Order of two Bloch levels at Γ in a tetragonal lattice with space group P4₂bc

A particle in the infinite continuum has H = −∇² + V, with

V = 0.3 C₁ − 0.3 C₂ + 0.5 C₃
C₁ = sin 2x sin y − sin x sin 2y
C₂ = cos 2x cos z − cos 2y cos z
C₃ = sin 2z

The coordinates are the phases bᵢ·r of the cell's reciprocal basis, so ∇² = ∂x² + ∂y² + 1.5∂z², with energies in units of ħ²b₁²/2m. Reciprocal vectors G = (h, j, l) have integer entries, and |G|² = h² + j² + 1.5l².

At Bloch vector k = (0, 0, 0), sector A is even under (x, y, z) → (−x + π, y + π, z), and odd under (x + π, −y + π, z). Sector B is odd under (−y + π, −x + π, z + π) and (−x + π, y + π, z). Bound their lowest levels, E_A and E_B, and Δ = E_B − E_A.

Bounds are rounded outwards (lower ones down, upper ones up). Percentages and bounds on Δ come from the printed numbers.

Term by term V ≥ −(0.3×2 + 0.3×2 + 0.5×1) = −1.7, and subdividing the cell proves V ≥ v = −1.14.

Sector A has symmetrized waves of kinetic energy 1, 2, 2.5, …, of which 20 are needed.

function | kinetic energy t | mean square
f₁ = sin x | 1 | 1/2
f₂ = cos x sin y | 2 | 1/4
f₃ = sin x sin z | 2.5 | 1/4
f₄ = sin x cos z | 2.5 | 1/4
f₅ = sin 2y | 4 | 1/2
f₆ = sin x cos 2y sin z | 6.5 | 1/8
f₇ = sin x cos 2y cos z | 6.5 | 1/8
f₈ = sin x sin 2z | 7 | 1/4
f₉ = cos 2x sin 2y | 8 | 1/4
f₁₀ = cos x sin y sin 2z | 8 | 1/8
f₁₁ = cos 3x sin y | 10 | 1/4
f₁₂ = sin 2y sin 2z | 10 | 1/4
f₁₃ = sin 3x sin z | 10.5 | 1/4
f₁₄ = sin 3x cos z | 10.5 | 1/4
f₁₅ = cos 2x sin 2y sin 2z | 14 | 1/8
f₁₆ = sin x sin 3z | 14.5 | 1/4
f₁₇ = cos 3x sin y sin 2z | 16 | 1/8
f₁₈ = sin x cos 2y sin 3z | 18.5 | 1/8
f₁₉ = sin 3x sin 3z | 22.5 | 1/4
f₂₀ = sin x cos 4z | 25 | 1/4

C₁f₁ = (1/2) f₂ − (1/2) f₅ + (1/2) f₉ − (1/2) f₁₁
C₂f₁ = −(1/2) f₄ − f₇ + (1/2) f₁₄
C₃f₁ = f₈
Vf₁ = 0.15 f₂ + 0.15 f₄ − 0.15 f₅ + 0.3 f₇ + 0.5 f₈ + 0.15 f₉ − 0.15 f₁₁ − 0.15 f₁₄
C₁f₈ = (1/2) f₁₀ − (1/2) f₁₂ + (1/2) f₁₅ − (1/2) f₁₇
C₂f₈ = −(1/4) f₃ − (1/2) f₆ + (1/4) f₁₃ − (1/4) f₁₆ − (1/2) f₁₈ + (1/4) f₁₉
C₃f₈ = (1/2) f₁ − (1/2) f₂₀
Vf₈ = 0.25 f₁ + 0.075 f₃ + 0.15 f₆ + 0.15 f₁₀ − 0.15 f₁₂ − 0.075 f₁₃ + 0.15 f₁₅ + 0.075 f₁₆ − 0.15 f₁₇ + 0.15 f₁₈ − 0.075 f₁₉ − 0.25 f₂₀

So f₁ has energy θ = 1, and squared couplings (after normalization) w₂ = 0.15²/2 = 0.01125, w₄ = 0.15²/2 = 0.01125, w₅ = 0.15² = 0.0225, w₇ = 0.3²/4 = 0.0225, w₈ = 0.5²/2 = 0.125, w₉ = 0.15²/2 = 0.01125, w₁₁ = 0.15²/2 = 0.01125 and w₁₄ = 0.15²/2 = 0.01125. Orthogonal to f₁ and f₈, H ≥ t + v ≥ 2 − 1.14 = 0.86. So E = 0.786 is a lower bound if the Schur complement of H − E on f₁ and f₈ is nonnegative. Each other function lowers that by at most the product of its couplings over t + v − E, which leaves 1/2 × [[a, b], [b, c]], with
a = 0.214 − 0.01125/0.074 − 0.01125/0.574 − 0.0225/2.074 − 0.0225/4.574 − 0.01125/6.074 − 0.01125/8.074 − 0.01125/8.574 ≥ 0.022
c = 3.107 − 0.0028125/0.574 − 0.005625/4.574 − 0.005625/6.074 − 0.01125/8.074 − 0.0028125/8.574 − 0.005625/12.074 − 0.0028125/12.574 − 0.005625/14.074 − 0.005625/16.574 − 0.0028125/20.574 − 0.03125/23.074 ≥ 3.0953
b = 0.25
As a > 0 and ac ≥ b², E_A ≥ 0.786. From above, f₁ + u f₈ has energy (1 + 0.5 u + 3.5 u²)/(1 + 0.5 u²), and u = −0.083 gives E_A ≤ 0.980.

Sector B starts at t = 1, 2.5, 2.5, …, of which 14 are needed.

function | t | mean square
g₁ = cos x + cos y | 1 | 1
g₂ = cos x cos z − cos y cos z | 2.5 | 1/2
g₃ = cos x sin z − cos y sin z | 2.5 | 1/2
g₄ = cos 2x cos y cos z − cos x cos 2y cos z | 6.5 | 1/4
g₅ = cos 2x cos y sin z − cos x cos 2y sin z | 6.5 | 1/4
g₆ = cos x sin 2z + cos y sin 2z | 7 | 1/2
g₇ = sin 3x sin y − sin x sin 3y | 10 | 1/2
g₈ = cos 3x cos z − cos 3y cos z | 10.5 | 1/2
g₉ = cos 3x sin z − cos 3y sin z | 10.5 | 1/2
g₁₀ = cos x sin 3z − cos y sin 3z | 14.5 | 1/2
g₁₁ = sin 3x sin y sin 2z − sin x sin 3y sin 2z | 16 | 1/4
g₁₂ = cos 2x cos y sin 3z − cos x cos 2y sin 3z | 18.5 | 1/4
g₁₃ = cos 3x sin 3z − cos 3y sin 3z | 22.5 | 1/2
g₁₄ = cos x cos 4z + cos y cos 4z | 25 | 1/2

C₁g₁ = (1/2) g₇
C₂g₁ = (1/2) g₂ + g₄ + (1/2) g₈
C₃g₁ = g₆
Vg₁ = −0.15 g₂ − 0.3 g₄ + 0.5 g₆ + 0.15 g₇ − 0.15 g₈
C₁g₆ = (1/2) g₁₁
C₂g₆ = (1/4) g₃ + (1/2) g₅ + (1/4) g₉ + (1/4) g₁₀ + (1/2) g₁₂ + (1/4) g₁₃
C₃g₆ = (1/2) g₁ − (1/2) g₁₄
Vg₆ = 0.25 g₁ − 0.075 g₃ − 0.15 g₅ − 0.075 g₉ − 0.075 g₁₀ + 0.15 g₁₁ − 0.15 g₁₂ − 0.075 g₁₃ − 0.25 g₁₄

Here θ = 1, and w₂ = 0.15²/2 = 0.01125, w₄ = 0.3²/4 = 0.0225, w₆ = 0.5²/2 = 0.125, w₇ = 0.15²/2 = 0.01125 and w₈ = 0.15²/2 = 0.01125. Keeping g₁ and g₆, with E = 0.9443 below 2.5 − 1.14:
a = 0.0557 − 0.01125/0.4157 − 0.0225/4.4157 − 0.01125/7.9157 − 0.01125/8.4157 ≥ 0.02078
c = 3.02785 − 0.0028125/0.4157 − 0.005625/4.4157 − 0.0028125/8.4157 − 0.0028125/12.4157 − 0.005625/13.9157 − 0.005625/16.4157 − 0.0028125/20.4157 − 0.03125/22.9157 ≥ 3.017
b = 0.25
As a > 0 and ac ≥ b², E_B ≥ 0.9443. From above, g₁ + u g₆ has energy (1 + 0.5 u + 3.5 u²)/(1 + 0.5 u²), and u = −0.083 gives E_B ≤ 0.9793.

So far −0.0357 ≤ Δ ≤ 0.1933, which leaves the order open. Now let P project on a sector's n functions of least kinetic energy, listed above or not. Ritz's upper bound ignores the rest. Schur's lower bound keeps the couplings to them, but lowers V to −1.14 among them. Aronszajn's lowers W = V + 1.14 ≥ 0 to WP(PWP)⁻¹PW, and also bounds the second level, which Temple's inequality needs.

sector | n | Ritz (upper) | Schur | Aronszajn | Temple | (upper − best lower)/splitting | time
A | 1 | 1.00 | 0.78 | 0.79 | −262.76 | 1055% | 4 ms
A | 4 | 0.982 | 0.934 | 0.936 | 0.756 | 231% | 4 ms
A | 9 | 0.974 | 0.938 | 0.939 | 0.786 | 176% | 4 ms
A | 20 | 0.9476 | 0.9446 | 0.9446 | 0.9226 | 15% | 6 ms
A | 47 | 0.944994 | 0.944952 | 0.944953 | 0.944277 | 0.21% | 12 ms
A | 104 | 0.94495582 | 0.94495535 | 0.94495535 | 0.94494390 | 0.0024% | 31 ms
A | 230 | 0.94495538 | 0.94495537 | 0.94495537 | 0.94495526 | 5.0×10⁻⁵% | 0.1 s
B | 1 | 1.000 | 0.939 | 0.942 | 0.496 | 291% | 4 ms
B | 3 | 0.993 | 0.958 | 0.959 | 0.844 | 171% | 3 ms
B | 8 | 0.989 | 0.959 | 0.960 | 0.867 | 146% | 4 ms
B | 18 | 0.964937 | 0.964847 | 0.964848 | 0.963929 | 0.45% | 5 ms
B | 40 | 0.964867 | 0.964853 | 0.964853 | 0.964641 | 0.070% | 8 ms
B | 90 | 0.96485433 | 0.96485431 | 0.96485431 | 0.96485402 | 0.00010% | 22 ms

Hence 0.01989893 ≤ Δ ≤ 0.01989896, and A is lower. Among all the levels at this k (uncertified), E_A is shared by bands 3 and 4 and E_B is band 5.

First-order perturbation theory gives Δ = 0, missing the splitting. Second order gives 1 − 0.01125/1 − 0.01125/1.5 − 0.0225/3 − 0.0225/5.5 − 0.125/6 − 0.01125/7 − 0.01125/9 − 0.01125/9.5 ≈ 0.944784 for A, which is provably too low, by about 0.86% of |Δ|. For B it gives 1 − 0.01125/1.5 − 0.0225/5.5 − 0.125/6 − 0.01125/9 − 0.01125/9.5 ≈ 0.965142, which is provably too high, by about 1.4% of |Δ|.

Against E_B ≈ 0.96485, at n = 8 the Ritz value, 0.98814, is 0.02329 too high and the Schur bound, 0.95974, is 0.00511 too low. The omitted part of the state has mean kinetic energy 7.2 and mean potential −0.02 (uncertified), where the bound assumes −1.14. Giving every omitted function the least of their kinetic energies, 7, makes the Schur bound 0.95784, which multiplies its error by 1.4. Using the floor −1.7 instead makes the Schur bound 0.95626, which multiplies its error by 1.7.